Delsarte–Yudin bounds for 17 axes on ℝP² with the harmonic contact repulsion max(0, 1 − r/0.7)²

N = 17 undirected axes in ℝ³ act as classical particles. Two at an angle θ have the distance r = sin θ. The energy E sums max(0, 1 − r/0.7)² over all 136 pairs, and E₀ is its minimum. Particles may coincide.

Bounds are rounded outwards (lower ones down, upper ones up). Gaps and the slack on the trial come from the printed bounds, and shares of the slack are rounded so that they add up.

Write max(0, 1 − r/0.7)² as f(t), with t = cos²θ. The zonal polynomials of ℝP² are P₁ = (3t − 1)/2, P₂ = (35t² − 30t + 3)/8, P₃ = (231t³ − 315t² + 105t − 5)/16, P₄ = (6435t⁴ − 12012t³ + 6930t² − 1260t + 35)/128, P₅ = (46189t⁵ − 109395t⁴ + 90090t³ − 30030t² + 3465t − 63)/256, … By the addition theorem, each structure factor S_k = 1 + (2/17) Σ_pairs P_k(t) is a sum of squares. For h = Σ c_k P_k,
E = 144.5 c₀ − 8.5 h(1) + Σ_pairs (f − h) + 8.5 Σ_(k≥1) c_k S_k,
so E₀ ≥ 144.5 c₀ − 8.5 h(1) if h ≤ f and c₁, c₂, … ≥ 0. Numerically f = 0.0432 + 0.183 P₁ + 0.221 P₂ + 0.167 P₃ + 0.0913 P₄ + 0.0460 P₅ + 0.0338 P₆ + 0.0304 P₇ + 0.0228 P₈ + … No coefficient with 1 ≤ k ≤ 20 is below −10⁻⁵.

Linear programs find h, and interval arithmetic proves h ≤ f. The dual optimum (uncertified) gives a particle w partners at each contact point t, and its first negative S_k shows the least degree worth trying next. Up to degree 1 nothing beats h = 0 noticeably.
degree | t (w) with w ≥ 0.01 | f(t) | lower bound | next S_k ≤ −0.002 (k ≤ 30) | seconds
2 | 0 (6.9), 0.514 (9.1) | 0, 2×10⁻⁵ | 0.001 | S₃ = −2.8 | 0.04
3 | 0.089 (9.8), 0.612 (6.2) | 0, 0.012 | 0.641 | S₄ = −0.90 | 0.06
4 | 0 (3.2), 0.161 (7.2), 0.632 (5.5) | 0, 0, 0.018 | 0.8404 | S₇ = −2.3 | 0.07
7 | 0.033 (5.4), 0.203 (5.2), 0.636 (5.4) | 0, 0, 0.019 | 0.8679 | S₈ = −1.1 | 0.05
9 | 0 (1.6), 0.076 (5.5), 0.231 (3.3), 0.609 (4.3), 0.696 (1.2) | 0, 0, 0, 0.011, 0.045 | 0.8842 | S₁₁ = −0.36 | 0.06
12 | 0.005 (1.9), 0.079 (5.2), 0.228 (3.3), 0.606 (4.2), 0.695 (1.3) | 0, 0, 0, 0.011, 0.045 | 0.8845 | S₁₆ = −0.73 | 0.07
16 | 0 (1.3), 0.039 (1.5), 0.086 (4.4), 0.229 (3.3), 0.605 (4.2), 0.694 (1.4) | 0, 0, 0, 0, 0.01, 0.044 | 0.8845 | – | 0.09

The best of 300 descents has, numerically, the point group C2h, 10 kinds of site and the Delaunay coordinations 5 (×7), 6 (×9), 7 (×1), with t from 0.001 to 0.723. Its S_k start 0.0020, 0.0081, 0.0085, 0.014, 3.2, 1.2, 0.32, 0.21. Its verified energy gives 0.8845 ≤ E₀ ≤ 0.9357. Relative to the upper bound, the gap is 100% at degree 2, 31% at 3, 10% at 4, 7.2% at 7, 5.5% at 9, 5.5% at 12 and 5.5% at 16.

A short certificate is exactly
h = 0.03544 + 0.1478 P₁ + 0.1686 P₂ + 0.1075 P₃ + 0.0337 P₄ + 0.0039 P₇ + 0.002 P₈,
with h ≤ f proved on 17 subintervals. It has h(1) = 0.49894 against f(1) = 1, so E₀ ≥ 0.8800. Its slack on the trial is 0.0557. From unrounded values, the S_k supply 72.1% of that, including S₁ (4.5%), S₂ (20.9%), S₃ (14.0%), S₄ (7.2%), S₇ (19.1%) and S₈ (6.4%). The table shares out the rest, assigning the trial's pairs to the nearest local minimum of f − h.
t | P₁, P₂, P₃, P₄, P₇, P₈ | f | h | pairs | share of slack
0 | −0.5, 0.375, −0.313, 0.273, −0.209, 0.196 | 0 | −0.00004 | 22 | 2.3%
0.091 | −0.364, 0.07, 0.133, −0.241, 0.056, 0.068 | 0 | −0.00001 | 39 | 1.8%
0.225 | −0.163, −0.247, 0.332, −0.141, −0.141, −0.063 | 0 | −0.00001 | 27 | 5.4%
0.608 | 0.412, −0.288, −0.355, 0.08, −0.243, −0.146 | 0.01115 | 0.01109 | 34 | 16.6%
0.696 | 0.544, −0.116, −0.414, −0.194, 0.052, −0.22 | 0.04509 | 0.04503 | 14 | 1.8%

The same h gives E₀ ≥ 0.01772N² − 0.24947N for every N.
N | lower | upper
15 | 0.244 | 0.403
16 | 0.5448 | 0.5629
17 | 0.8800 | 0.9357
18 | 1.2508 | 1.3025
19 | 1.6569 | 1.7108